Ground-state bootstrap of a circuit of four Josephson junctions on three islands

Superconducting islands 1, 2 and 3 and the ground, 0, are joined by the junctions 1–0, 1–2, 2–0 and 3–0. A junction of the default area, 1, has capacitance C and Josephson energy 6, in units of e²/2C. A further capacitance 2C joins each of 1–2 and 2–3. H = 4nᵀc⁻¹n + V, where c is the capacitance matrix in units of C, nⱼ = −i ∂/∂φⱼ counts Cooper pairs, with no cut-off, and
  V = −6 cos φ₁ − 6 cos φ₂ − 6 cos φ₃ − 6 cos(φ₁ − φ₂).
Bound the ground energy E₀ on both sides.

Bounds, including derived ones, are rounded outwards (lower ones down, upper ones up). Gaps and growth factors come from the printed numbers.

Here c = [4, −3, 0; −3, 6, −2; 0, −2, 3], so the charging energy is (56n₁² + 72n₁n₂ + 48n₁n₃ + 48n₂² + 64n₂n₃ + 60n₃²)/29. The ground state is invariant under (φ₁, φ₂, φ₃) → (−φ₁, −φ₂, −φ₃). For an angle θ, write i[H, θ] = 2κm with [θ, m] = i, and V′ = i[m, V]. The stationarity of m sin tθ is the recursion 2κt⟨m cos tθ m⟩ = ⟨V′ sin tθ⟩ − ½κt³⟨cos tθ⟩. For instance, at t = 1:
  θ = φ₁: κ = 56/29, m = (14n₁ + 9n₂ + 6n₃)/14, V′ = (42 sin φ₁ + 27 sin φ₂ + 18 sin φ₃ + 15 sin(φ₁ − φ₂))/7
    ⟨m cos θ m⟩ = (1218 − 392⟨cos φ₁⟩ + 435⟨cos φ₂⟩ − 1218⟨cos 2φ₁⟩ − 783⟨cos(φ₁ + φ₂)⟩ − 522⟨cos(φ₁ + φ₃)⟩ + 522⟨cos(φ₁ − φ₃)⟩ + 783⟨cos(φ₁ − φ₂)⟩ − 435⟨cos(2φ₁ − φ₂)⟩)/1568
  θ = φ₁ − φ₂: κ = 32/29, m = 0.625n₁ − 0.375n₂ − 0.25n₃, V′ = 3.75 sin φ₁ − 2.25 sin φ₂ − 1.5 sin φ₃ + 6 sin(φ₁ − φ₂)
    ⟨m cos θ m⟩ = (696 + 261⟨cos φ₁⟩ + 435⟨cos φ₂⟩ − 128⟨cos(φ₁ − φ₂)⟩ − 435⟨cos(2φ₁ − φ₂)⟩ + 174⟨cos(φ₁ − φ₂ + φ₃)⟩ − 174⟨cos(φ₁ − φ₂ − φ₃)⟩ − 261⟨cos(φ₁ − 2φ₂)⟩ − 696⟨cos(2φ₁ − 2φ₂)⟩)/512

For a real periodic F, H is the local energy ε = (H exp F)/exp F plus a positive form in the operators ∂ⱼ − ∂ⱼF. Take
  F = 0.8 cos φ₁ + 0.8 cos φ₂ + 0.8 cos φ₃ + 1.5 cos(φ₁ − φ₂)
  ∂₁F = −0.8 sin φ₁ − 1.5 sin(φ₁ − φ₂)
  ∂₂F = −0.8 sin φ₂ + 1.5 sin(φ₁ − φ₂)
  ∂₃F = −0.8 sin φ₃
  ε = (−2212 − 3590 cos φ₁ − 3990 cos φ₂ − 3150 cos φ₃ + 448 cos 2φ₁ + 576 cos(φ₁ + φ₂) + 384 cos(φ₁ + φ₃) − 384 cos(φ₁ − φ₃) − 3726 cos(φ₁ − φ₂) + 384 cos 2φ₂ + 512 cos(φ₂ + φ₃) − 512 cos(φ₂ − φ₃) + 480 cos 2φ₃ + 600 cos(2φ₁ − φ₂) − 240 cos(φ₁ − φ₂ + φ₃) + 240 cos(φ₁ − φ₂ − φ₃) + 360 cos(φ₁ − 2φ₂) + 900 cos(2φ₁ − 2φ₂))/725
A sum of squares proves ε ≥ −18.1, so E₀ ≥ −18.1.

At level L, an operator O combines products of up to L of V's exponentials, and of up to L − 1 with one nⱼ. Every state has ⟨O†O⟩ ≥ 0, and the ground state is stationary and has ⟨O†[H, O]⟩ ≥ 0 too. The least and greatest ⟨H⟩ that they allow bound E₀, by exactly checked semidefinite duals. The gap is from the lower bound to the best trial energy, relative to the zero-point energy, E₀ − min V ≈ 7.15.

L | operators | lower, from ⟨O†O⟩ alone | lower | upper | gap | seconds
1 | 12 | −17.36 | −17.28 | none | 0.060 | 0.1
2 | 62 | −16.869 | −16.8541 | −15.34 | 7.8×10⁻⁴ | 6

Trial states give E₀ ≤ −15.44 (a product state) and E₀ ≤ −16.8485 (all |nⱼ| ≤ 9). With constraints left out at level 2:

restriction | lower | distance from the best trial energy grows by
only multiples of one term's angle | −16.8559 | ×1.3
no product of two exponentials | −16.882 | ×6.0
no new operator uses φ₁ | −16.8560 | ×1.3
no new operator uses φ₁ − φ₂ | −16.8570 | ×1.5
no new operator uses φ₂ | −16.8573 | ×1.6

The constraints bound other means too. The last two columns are uncertified.

mean of | certified at level 2, with ⟨H⟩ ≤ the trial energy | an optimum of ⟨O†O⟩ ≥ 0 at level 1 | product state
cos φ₁ | [0.83936, 0.84034] | 0.84 | 0.85
cos(φ₁ − φ₂) | [0.87582, 0.87667] | 0.88 | 0.74
cos φ₂ | [0.8555, 0.8566] | 0.86 | 0.86
cos φ₃ | [0.8014, 0.8055] | 0.81 | 0.79
n₁² | [1.1193, 1.1237] | 0.99 | 0.78
n₁n₂ | [−0.7103, −0.7058] | −0.63 | 0 within 10⁻⁴
n₃² | [0.630, 0.649] | 0.52 | 0.53

O = 0.2 sin φ₁ + 0.7 sin φ₂ − sin φ₃ − 0.6 sin(φ₁ − φ₂) has zero mean, ⟨O[H, O]⟩ ≤ 1.339 and ⟨O²⟩ ≥ 0.397, so E₁ − E₀ ≤ 3.373 (diagonalization gives 2.954). With a flux phase of π on junction 1–2 instead, level 2 and a trial state put E₀ in [−9.595, −9.556], higher by at least 7.25. The harmonic approximation min V + ½Σω, with min V ≈ −24 and ω ≈ 3.25, 4.75, 6.93, gives −16.535, which is provably too high.